Ranking 4 shapes of H₇⁶⁺

Shape I: Sites 1–7 are fixed in the xy plane at (0,0), (0,4), (1,1), (1,3), (3,1), (3,3) and (4,2), with x in units of 0.55 and y in units of 0.55√3.
Shape II: Sites 1–7 are fixed in the xy plane at (0,0), (0,4), (1,1), (1,3), (2,2), (4,2) and (6,2), with x in units of 0.55 and y in units of 0.55√3.
Shape III: Sites 1–7 are fixed in the xy plane at (0,0), (2,0), (3,1), (4,2), (5,1), (6,0) and (8,0), with x in units of 0.55 and y in units of 0.55√3.
Shape IV: Sites 1–7 are fixed in the xy plane at (0,0), (0,2), (1,1), (2,0), (2,2), (4,0) and (4,2), with x in units of 0.55 and y in units of 0.55√3.
Each site holds a proton. An electron in ℝ³ has H = −½Δ − Σ Zᵢ/rᵢ in atomic units, Zᵢ being the 7 charges and rᵢ its distances to them. How do I, II, III and IV rank by the ground energy E, and by E + U with the nuclear repulsion U?

Bounds are rounded outwards (lower ones down, upper ones up). Differences and the percentage come from the printed bounds.

First, each one's point group, its repulsion, and the upper bound from an atomic orbital exp(−Zᵢrᵢ) on the best site:
I (C₂v): U = 6/1.1 + 6/√3.63 + 2/2.2 + 4/√8.47 + 2/3.3 + 1/√14.52 is in [11.7557, 11.7558]. Site 3 feels the potential 2/1.1 + 2/1.91 + 1/2.2 + 1/2.91 ≈ 3.66, and gives E ≤ −3.65.
II (D₃h): U = 6/1.1 + 3/√3.63 + 3/2.2 + 6/√8.47 + 3/√14.52 is in [11.2416, 11.2417]. Site 5 feels the potential 3/1.1 + 3/2.2 ≈ 4.09, and gives E ≤ −3.90.
III (C₂v): U = 7/1.1 + 4/√3.63 + 3/2.2 + 4/√8.47 + 2/3.3 + 1/4.4 is in [12.0344, 12.0345]. Site 3 feels the potential 3/1.1 + 2/1.91 + 1/2.91 ≈ 4.12, and gives E ≤ −3.91.
IV (C₂v): U = 8/1.1 + 5/√3.63 + 6/2.2 + 2/√8.47 is in [13.3115, 13.3116]. Site 3 feels the potential 4/1.1 + 2/1.91 ≈ 4.68, and gives E ≤ −4.27.

By Lieb's monotonicity theorem, E can't fall if none of the 21 distances shrinks. No matching of equal nuclei does that for any two of I, II, III and IV.

Write E = −k²/2. Relative to −½Δ + k²/2, each k/rᵢ has the eigenvalue 1/n on the nth shell of Sturmians (hydrogen orbitals with exponent k) about its site. Raising these to 1/(N+1) past shell N can only strengthen the attraction, and dropping them only weaken it, so finite matrices enclose E (Birman–Schwinger). The table has these enclosures, and how many of the 6 pairs they order.
N | I | II | III | IV | by E | by E+U | time
2 | [−5.34, −2.88] | [−5.34, −2.76] | [−5.50, −3.01] | [−5.65, −3.35] | 0 | 0 | 0.1 s
4 | [−4.49, −4.05] | [−4.46, −3.95] | [−4.68, −4.19] | [−5.02, −4.75] | 3 | 4 | 0.1 s
6 | [−4.416, −4.341] | [−4.381, −4.310] | [−4.601, −4.519] | [−4.978, −4.938] | 5 | 6 | 0.2 s
8 | [−4.405, −4.381] | [−4.370, −4.346] | [−4.590, −4.565] | [−4.972, −4.957] | 6 | 6 | 0.4 s
12 | [−4.4001, −4.3940] | [−4.3641, −4.3576] | [−4.5846, −4.5782] | [−4.9677, −4.9630] | 6 | 6 | 3.5 s

With the best bounds above, the differences in E are III − IV in [0.378, 0.390], I − III in [0.178, 0.191] and II − I in [0.029, 0.043]. So IV < III < I < II. The widest enclosure is 1.1% of the least difference between IV and II, 0.5989. The single orbitals wrongly put II below I. The differences in E + U are I − II in [0.471, 0.485], III − I in [0.088, 0.101] and IV − III in [0.887, 0.899]. So II < I < III < IV.